Two protons and two neutrons in the 0h11/2 shell with a schematic force: bounds on the lowest I = 0, T = 0 level

Two protons and two neutrons occupy one j = 11/2 orbit, a finite basis of 24 states. In MeV,
H = −2 n₀ − n₁ + 3 n₂ − n₃ + 3 n₄ + 2 n₅ + 2 n₇ + n₈ + n₁₀ − 3 n₁₁,
where n_J counts the pairs of angular momentum J = 0, …, 11 (isospin 1 for even J, 0 for odd). Bound E, the lowest of the four levels with total spin I = 0 and isospin T = 0.

Bounds are rounded outwards (lower ones down, upper ones up), and the certificate's collected terms down. Gaps and percentages come from the printed numbers.

⟨H⟩ depends only on the mean n_J ≥ 0, so minimizing it under any conditions that every state obeys bounds E from below. There are 4·3/2 = 6 pairs, so E ≥ 6·(−3) = −18. Written as a sum over pairs, T² fixes Y = n₀ + n₂ + n₄ + n₆ + n₈ + n₁₀ at T(T + 1)/2 + 3·4·2/8 = 3. Likewise I² fixes X = 2 n₁ + 6 n₂ + 12 n₃ + 20 n₄ + 30 n₅ + 42 n₆ + 56 n₇ + 72 n₈ + 90 n₉ + 110 n₁₀ + 132 n₁₁ at I(I + 1) + 4·2·j(j + 1) = 286. These sum rules give −13.31, at n₀ = 3, n₁ = 11/13 and n₁₁ = 28/13.

The square of the rank-k multipole operator (k = 2, …, 11) can't be negative. Recoupled into pairs, it is G_k = 4 + 2 Σ R_k(J) n_J ≥ 0, with R_k(J) = −12(−1)^J{11/2 11/2 J; 11/2 11/2 k} (a 6j symbol). The isovector one (k ≥ 1) is G′_k = 12 + 2 (Σ_(J even) − 3 Σ_(J odd)) R_k(J) n_J ≥ 0. The SO(5) quasi-spin Casimir gives n₀ = [(4 − v)(26 − v)/4 + t(t + 1)]/12 at seniority v and reduced isospin t. State counting allows (v, t) = (0, 0) and (4, 0), with n₀ = 13/6 and 0, so n₀ ≤ 13/6.

Of these 22 inequalities the minimum violates six. Each step imposes the violated one that raises the bound most. Only the closest runners-up are named, and bounds come from the unrounded minima.
1. G₉ = 4 − (646646 n₀ − 167314 n₁ − 260338 n₂ + 253878 n₃ + 35853 n₄ − 249375 n₅ + 250705 n₆ − 144179 n₇ + 53767 n₈ − 12973 n₉ + 1859 n₁₀ − 121 n₁₁)/323323 is −1.56 there. Imposing G₉ ≥ 0 gives E ≥ −10.50, at n₀ ≈ 2.45, n₁ ≈ 0.872, n₂ ≈ 0.552 and n₁₁ ≈ 2.13. In its place, n₀ ≤ 13/6 would give −11.11, G₇ (which was −2.3) would give −11.72 and G₅ (which was −2.7) would give −11.73.
2. G₅ = 4 − (14586 n₀ + 8466 n₁ − 102 n₂ − 5950 n₃ − 5695 n₄ − 307 n₅ + 4953 n₆ + 4269 n₇ − 2445 n₈ − 5625 n₉ + 4851 n₁₀ − 1089 n₁₁)/7293 is −1.6 there. Imposing G₅ ≥ 0 gives E ≥ −9.10, at n₀ ≈ 2.191, n₁ ≈ 0.3519, n₂ ≈ 0.8090, n₃ ≈ 0.5759 and n₁₁ ≈ 2.072. In its place, G₃ (which was −1.4) would give −10.39, G₇ (which was −0.76) would give −10.39 and n₀ ≤ 13/6 would give −10.42.
3. G₃ = 4 − (6006 n₀ + 4998 n₁ + 3198 n₂ + 1006 n₃ − 1058 n₄ − 2450 n₅ − 2730 n₆ − 1722 n₇ + 294 n₈ + 2358 n₉ + 2574 n₁₀ − 2178 n₁₁)/3003 is −0.519 there. Imposing G₃ ≥ 0 gives E ≥ −9.05, at n₀ ≈ 2.04, n₁ ≈ 0.434, n₂ ≈ 0.667, n₃ ≈ 0.583, n₆ ≈ 0.294 and n₁₁ ≈ 1.98. In its place, G₁₁ (which was −0.35) would give −9.08.
Now all 22 hold. For a certificate, subtract the conditions with rounded multipliers, collect terms, and give all 6 pairs the lowest coefficient:
H ≥ H − 1.2 G₉ − 0.822 G₅ − 0.112 G₃ − 2.71 (Y − 3) + 0.0209 (X − 286)
≥ −6.384 − 0.442 n₀ − 0.439 n₁ − 0.444 n₂ − 0.441 n₃ + 0.159 n₄ + 1.575 n₅ − 0.446 n₆ + 3.052 n₇ − 0.271 n₈ + 1.286 n₉ + 1.238 n₁₀ − 0.446 n₁₁
≥ −6.384 − 6·0.446 ≥ −9.06. The unrounded certificate, which isn't printed, proves the stronger −9.05.
Leaving out one group at a time, the linear program falls to −11.11 without the odd-rank G_k, and can spare seniority, the G′_k or the even-rank G_k.

Trial states in this sector bound E from above. The one of seniority 0, with n_J ≈ 2.17, 0.12, 0.06, 0.27, 0.12, 0.42, 0.17, 0.58, 0.22, 0.73, 0.27, 0.88, gives E ≤ −4.34. One of greatest G₂, with n_J ≈ 0.99, 0.69, 1.71, 0.28, 0.29, 0.02, 0.01, 0.0006, 0.0001, 0.0007, 8×10⁻⁷, 2.00, gives E ≤ −2.91. The best I = 0, T = 0 vector in 256 determinants (20 ms), with n_J ≈ 1.91, 0.44, 0.50, 0.18, 0.21, 0.28, 0.25, 0.16, 0.06, 0.46, 0.06, 1.48, gives E ≤ −5.75. The best vector's excess of 3.31 MeV over −9.06 comes from the certificate's terms (multiplier times value in the unrounded state), led by 1.2·0.731 for G₉ (27%), 1.732·0.458 for n₉ (24%), 3.498·0.164 for n₇ (17%), 2.021·0.276 for n₅ (17%) and 0.822·0.289 for G₅ (7%).

For O of the form a†a†a† (T1) or a†a†a (T2), the three-body terms of O†O + OO† ≥ 0 cancel, which leaves 61 matrix conditions on the n_J, of size ≤ 12. Step 3 violates 16, above all T2 at rank 7/2 and isospin 1/2. That one implies −38 n₀ − 40 n₁ + 75 n₂ + 7 n₃ + 51 n₄ + 61 n₅ − n₆ + 47 n₇ + 23 n₈ + 70 n₉ + 9 n₁₀ + 3 n₁₁ ≥ 0, where step 3 has −35, and this cut alone gives −8.18. With all 61, a minimum (uncertified) has n_J ≈ 1.86, 0.40, 0.66, 0.30, 0.00, 0.34, 0.37, 0.00, 0.11, 0.36, 0.00, 1.60.
conditions | E ≥ | gap | time
sum rules | −13.31 | 92% | <1 ms
linear program | −9.05 | 40% | 3 ms
+ T1 | −9.05 | 40% | 30 ms
+ T2 | −6.48 | 8.8% | 90 ms
Gaps to the upper bound are shares of the 8.26 MeV of binding below 2.51, the mean energy of all T = 0 states. So −6.48 ≤ E ≤ −5.75 MeV, with the lower bound from the T2 row, whose own certificate isn't printed.

For 4 nucleons and I = 0, each isospin has its own value of Y, and so its own two lower bounds and upper bound:
T | levels | linear program | + T1, T2 | E ≤
0 | 4 | −9.05 | −6.48 | −5.75
2 | 2 | 0.97 | 1.19 | 1.61
This proves that T = 0 lies lowest, by at least 6.94 MeV.